Bounds on ground-state correlations in the spinless t–V model on a chain with four-rings, hexagons and five sites per cell at n = 1/2

Spinless fermions move on an infinite one-dimensional lattice with sites A, B, C, D and E in each cell. Each cell's bonds, with the far end's cell offset in brackets, are of four types:
  α: A–D, A–E
  β: B–D, B–E, C–D, C–E
  γ: A–A(1)
  δ: C–B(1)
Coordination numbers are 4 for A, and 3 for B, C, D and E.

  H = Σ_bonds [−t T_ij + V q_i q_j],

with T_ij = c†_i c_j + h.c. and q_i = n_i − ½. Here t = 1 and V = 1. There are n = 1/2 fermions per site, or 5/2 per cell, and e is the ground-state energy per site. What can be proved about ⟨q(C0) q(B1)⟩ and ⟨T(A0,D0)⟩ and about other local means, in any ground state averaged over the translations and point symmetries of H? Sites are named by position, so B1 is site B of cell 1.

Bounds and proved ranges are rounded outwards (lower ends down, upper ends up). Percentages and ratios come from the printed numbers.

Averaging also over the particle–hole symmetry changes none of the means bounded here. The state's expectation values (moments) have the given density, and obey four more kinds of constraint. Minimizing and maximizing a mean over all symmetric moments that do so is a semidefinite program, whose dual certifies the range.

Positivity: ⟨O†O⟩ ≥ 0 for every O on one bond, and for all linear combinations of the following. Operators are taken from windows: those of radius 0 to 6, counted in bonds, around the site B0 hold 1, 4, 8, 12, 17, 24 and 33 sites. The largest supplies c_i. That of radius 5 supplies n_i; c†_i c_j; c_i c_j; q_i c_j. Here a pair i, j is a bond. Adjoints are included. These involve 536 moments and give e ≥ −0.8760.

Energy: a ground state lies below every trial state. Uncorrelated sites, filled at random, have energy 0. A Hartree–Fock state in a doubled cell (densities that differ by up to 0.67 on equivalent sites) gives e ≤ −0.8435. Matrix-product states of bond dimension 16 and 40 give e ≤ −0.8472 and −0.8473. So the moments' energy is held below −0.8473.

Stationarity: ⟨[H, O]⟩ = 0 for every number-conserving O. A search among O of low degree gave 13 independent equations with no new moments, raising the bound to −0.8754.

Stability: the state is a ground state of H − μN for some chemical potential μ, so ⟨O†[H − μN, O]⟩ ≥ 0. This is imposed for linear combinations of one-site operators from the window of radius 5. Particle–hole symmetry allows μ = 0, so they may add or remove particles. For Hermitian O it is the sum rule ⟨[O, [H, O]]⟩ ≥ 0:
  O = q(C0) gives 2⟨T(C0,D0)⟩ + ⟨T(C0,B1)⟩ ≥ 0.

The table has the proved ranges as constraints are added, and then as some are weakened again.
constraints | ⟨q(C0) q(B1)⟩ | ⟨T(A0,D0)⟩ | seconds
single bonds and energy | −0.250 to 0.250 | −1.000 to 1.000 | <0.1
positivity and energy | −0.218 to −0.061 | 0.149 to 0.533 | 2
+ stationarity | −0.205 to −0.065 | 0.253 to 0.454 | 2
+ stability | −0.205 to −0.065 | 0.253 to 0.454 | 2
no energy ceiling | −0.237 to 0.079 | 0.070 to 0.510 | 2
no energy ceiling and no stability | −0.250 to 0.250 | −0.599 to 0.603 | 1
For ⟨q(C0) q(B1)⟩, stationarity narrows the range by 11%. With no ceiling it is 2.3 times as wide, and there stability cuts 37% of the range. For ⟨T(A0,D0)⟩, stationarity narrows the range by 48%. With no ceiling it is 2.2 times as wide, and there stability cuts 63% of the range.

With all constraints, the proved ranges are these, beside uncertified values.
mean | bonds apart | proved range | best trial state | mean field
⟨T(A0,D0)⟩ | 1 | 0.253 to 0.454 | 0.364 | 0.362
⟨T(C0,B1)⟩ | 1 | 0.269 to 0.727 | 0.591 | 0.581
⟨T(B0,D0)⟩ | 1 | 0.313 to 0.434 | 0.376 | 0.377
⟨T(A0,A1)⟩ | 1 | 0.172 to 0.540 | 0.420 | 0.417
⟨q(C0) q(B1)⟩ | 1 | −0.205 to −0.065 | −0.156 | −0.151
⟨q(B0) q(D0)⟩ | 1 | −0.194 to −0.074 | −0.121 | −0.121
⟨q(A0) q(D0)⟩ | 1 | −0.196 to −0.041 | −0.119 | −0.120
⟨q(A0) q(A1)⟩ | 1 | −0.193 to −0.017 | −0.115 | −0.112
⟨q(A0) q(A2)⟩ | 2 | −0.121 to 0.182 | 0.065 | 0.067
⟨q(A0) q(D1)⟩ | 2 | −0.050 to 0.165 | 0.085 | 0.087
⟨q(D0) q(E0)⟩ | 2 | −0.042 to 0.173 | 0.078 | 0.083
⟨q(C0) q(D1)⟩ | 2 | −0.030 to 0.164 | 0.086 | 0.085
⟨q(B0) q(C0)⟩ | 2 | −0.054 to 0.172 | 0.063 | 0.061
⟨q(A0) q(B0)⟩ | 2 | −0.038 to 0.164 | 0.067 | 0.065

The ranges exclude none of the mean-field values. The energy itself is known to 3.3% of the 0.8473 gained over the uncorrelated sites: −0.8754 ≤ e ≤ −0.8473.